Bounds on the magnetization curve of the spin-1 Heisenberg antiferromagnet on the stacked triakis triangular lattice, J = (1/3, 1, 2/3, 1/4)

Spins 1 sit on the infinite stacked triakis triangular lattice (identical layers directly above each other). Its 3D cell has three sites (A, B1, B2), and A(1,0,0) is A shifted by (1,0,0) cells. Each cell's twelve bonds form four symmetry classes:
class 1, J₁ = 1/3: A–A(1,0,0), A–A(0,1,0), A–A(1,−1,0) (in a layer, making sheets)
class 2, J₂ = 1: A–B1, A–B1(1,0,0), A–B1(0,1,0), A–B2, A–B2(−1,0,0), A–B2(0,−1,0) (in a layer, making sheets)
class 3, J₃ = 2/3: A–A(0,0,1) (between layers, making chains)
class 4, J₄ = 1/4: B1–B1(0,0,1), B2–B2(0,0,1) (between layers, making chains)
H = Σ J Sᵢ·Sⱼ − h Σ Sᶻᵢ counts each bond once, with ħ = 1. Bound the ground-state energy per site e at every h ≥ 0, and the field h* at which all spins become polarized.

Decimal bounds and ranges are rounded outwards (lower ends down, upper ends up). Gaps and the trial energy's size come from the rounded bounds.

Let c₁, c₂, c₃, c₄ be the mean of ⟨S·S⟩ over each class, and m that of ⟨Sᶻ⟩, which by site letter is m = (1/3)m(A) + (2/3)m(B). Then e = (1/3)c₁ + 2c₂ + (2/9)c₃ + (1/6)c₄ − hm. A piece with total spin T has Tᶻ ≤ T, so any rising line under its levels, plotted against T, is an operator inequality in Tᶻ. Averaged over the piece's symmetry copies, it holds for these means in any state. S₁, S₂, … are a piece's spins as listed, and a sum of spins shares its letter with its quantum number.

The bond A–A(1,0,0) has levels −2, −1, 1 at T = 0, 1, 2, so c₁ ≥ max[−2, 2m(A) − 2, 4m(A) − 3].
The bond A–B1 likewise gives c₂ ≥ max[−2, m(A) + m(B) − 2, 2m(A) + 2m(B) − 3].
The bond A–A(0,0,1) likewise gives c₃ ≥ max[−2, 2m(A) − 2, 4m(A) − 3].
The bond B1–B1(0,0,1) likewise gives c₄ ≥ max[−2, 2m(B) − 2, 4m(B) − 3].
(a) On the braced square {B2, B1(1,0,0), A, A(1,0,0)}, K = S₁+S₂, L = S₃+S₄ and T = K+L give 2K·L + 3S₃·S₄ = T(T+1) + (1/2)L(L+1) − K(K+1) − 6. Its lowest level for each T is −9, −9, −6, 1, 11 at T = 0, 1, 2, 3, 4, and Tᶻ averages to 2m(A) + 2m(B). So
  3c₁ + 8c₂ ≥ max[−9, 6m(A) + 6m(B) − 12, 14m(A) + 14m(B) − 20, 20m(A) + 20m(B) − 29].
(b) On the six-arm star {A, B1, B2, B1(1,0,0), B1(0,1,0), B2(−1,0,0), B2(0,−1,0)}, K = S₂+…+S₇ and T = S₁+K give S₁·K = (1/2)T(T+1) − (1/2)K(K+1) − 1. Its lowest level for each T is −2, −3, −4, −5, −6, −7, −1, 6 at T = 0, 1, 2, 3, 4, 5, 6, 7, and Tᶻ averages to m(A) + 6m(B). So
  6c₂ ≥ max[−7, 6m(A) + 36m(B) − 37, 7m(A) + 42m(B) − 43].
(c) On the eight-arm star {A, B1, B2, A(0,0,1), A(0,0,−1), B1(1,0,0), B1(0,1,0), B2(−1,0,0), B2(0,−1,0)}, K = S₂+…+S₉ and T = S₁+K give S₁·K = (1/2)T(T+1) − (1/2)K(K+1) − 1. Its lowest level for each T is −2, −3, −4, −5, −6, −7, −8, −9, −1, 8 at T = 0, 1, 2, 3, 4, 5, 6, 7, 8, 9, and Tᶻ averages to 3m(A) + 6m(B). So
  6c₂ + 2c₃ ≥ max[−9, 24m(A) + 48m(B) − 65, 27m(A) + 54m(B) − 73].

Minimizing e under these, with c₁ ≤ 1, c₂ ≤ 1, c₃ ≤ 1, c₄ ≤ 1, |m(A)| ≤ 1 and |m(B)| ≤ 1, gives a broken line:
h | optimal c₁, c₂, c₃, c₄ | optimal m(A), m(B) | e ≥
0 to 1 | 1/9, −7/6, −1, −2 | 1/2, 0 | −77/27 − (1/6)h
1 to 2 | 1/9, −7/6, −1, −1 | 0, 1/2 | −145/54 − (1/3)h
2 to 10/3 | 7/9, −7/6, −1, 1/3 | 0, 5/6 | −121/54 − (5/9)h
10/3 to 58/9 | 2/3, −1, −3/2, 1/3 | 1/6, 5/6 | −37/18 − (11/18)h
58/9 to 32/3 | 223/342, −109/114, −31/19, 20/57 | 7/38, 191/228 | −2051/1026 − (106/171)h
32/3 to 73/6 | 7/18, −1/6, −1, 2/3 | 1/2, 11/12 | −17/54 − (7/9)h
73/6 to 167/12 | 1/3, 0, −5/7, 5/7 | 4/7, 13/14 | 1/14 − (17/21)h
above 167/12 | 1, 1, 1, 1 | 1, 1 | 49/18 − h
As e is concave in h, and its slope is at least −1, only the corners need proof, each by a positive combination of the inequalities. For example:
  h = 0: e = (1/6)c₄ + (1/9)(3c₁ + 8c₂) + (4/9)c₂ + (2/9)(3c₂ + c₃) ≥ −1/3 − 1 − 14/27 − 1 = −77/27
  h = 58/9: e = (4/27)(c₂ − 2m(A) − 2m(B)) + (1/6)(c₄ − 4m(B)) + (1/9)(3c₁ + 8c₂ − 14m(A) − 14m(B)) + (8/27)(c₂ − m(A) − 6m(B)) + (2/9)(3c₂ + c₃) ≥ −4/9 − 1/2 − 20/9 − 148/81 − 1 = −971/162
  h = 167/12: e = (5/18)(c₂ − 2m(A) − 2m(B)) + (2/9)(c₃ − 4m(A)) + (1/6)(c₄ − 4m(B)) + (1/9)(3c₁ + 8c₂ − 20m(A) − 20m(B)) + (5/36)(6c₂ − 7m(A) − 42m(B)) ≥ −5/6 − 2/3 − 1/2 − 29/9 − 215/36 = −403/36

Trial states give upper bounds. In the cone state the spins have azimuth 0° at A, 180° at B1, 180° at B2, advancing by 0°, 0° and 180° per cell along the axes, and one polar angle θ. So e ≤ −(37/18) sin²θ + (49/18) cos²θ − h cos θ, which is least at cos θ = (9/86)h, up to 1.
State 1 has all spins up: c₁ = 1, c₂ = 1, c₃ = 1, c₄ = 1 and m = 1, so e ≤ 49/18 − h.

The pieces are added one at a time below. Gaps are relative to 2.055, the size of the trial energy at h = 0. The last column is what the inequalities allow once e is at most the trial energy, before that is rounded.
h | e ≥ from bonds | with (a) | with (b) | with (c) | e ≤ | gap | m over its saturated value
0 | −5.445 | −3.445 | −3.075 | −2.852 | −2.055 (cone) | 39% | ≤ 0.62
2 | −5.612 | −3.945 | −3.575 | −3.352 | −2.264 (cone) | 53% | ≤ 0.74
4 | −6.278 | −4.945 | −4.686 | −4.500 | −2.892 (cone) | 78% | 0.01 to 0.84
6 | −6.945 | −6.056 | −5.797 | −5.723 | −3.939 (cone) | 87% | 0.18 to 0.92
8 | −8.278 | −7.389 | −6.982 | −6.959 | −5.404 (cone) | 76% | 0.34 to 0.98
10 | −9.612 | −8.723 | −8.204 | −8.198 | −7.277 (state 1) | 45% | 0.49 to 1.00
12 | −10.945 | −10.056 | −9.649 | −9.649 | −9.277 (state 1) | 18% | 0.59 to 1.00

Above h = 167/12 the lower bound equals the polarized state's energy, so h* ≤ 167/12. The cone is lower than that state up to h = 86/9. Small tilts εu, with u = 7, −1, −1 on A, B1, B2 and reversed with each step along the first or third axis, do better. As Σ(uᵢ − uⱼ)² is 392, 328, 196 and 8 by class, they change a cell's energy by ε²/2 times hΣSᵢuᵢ² − ΣJSᵢSⱼ(uᵢ − uⱼ)² = 51h − 1774/3, which is negative for h < 1774/153. So 11.594 ≤ h* ≤ 13.917.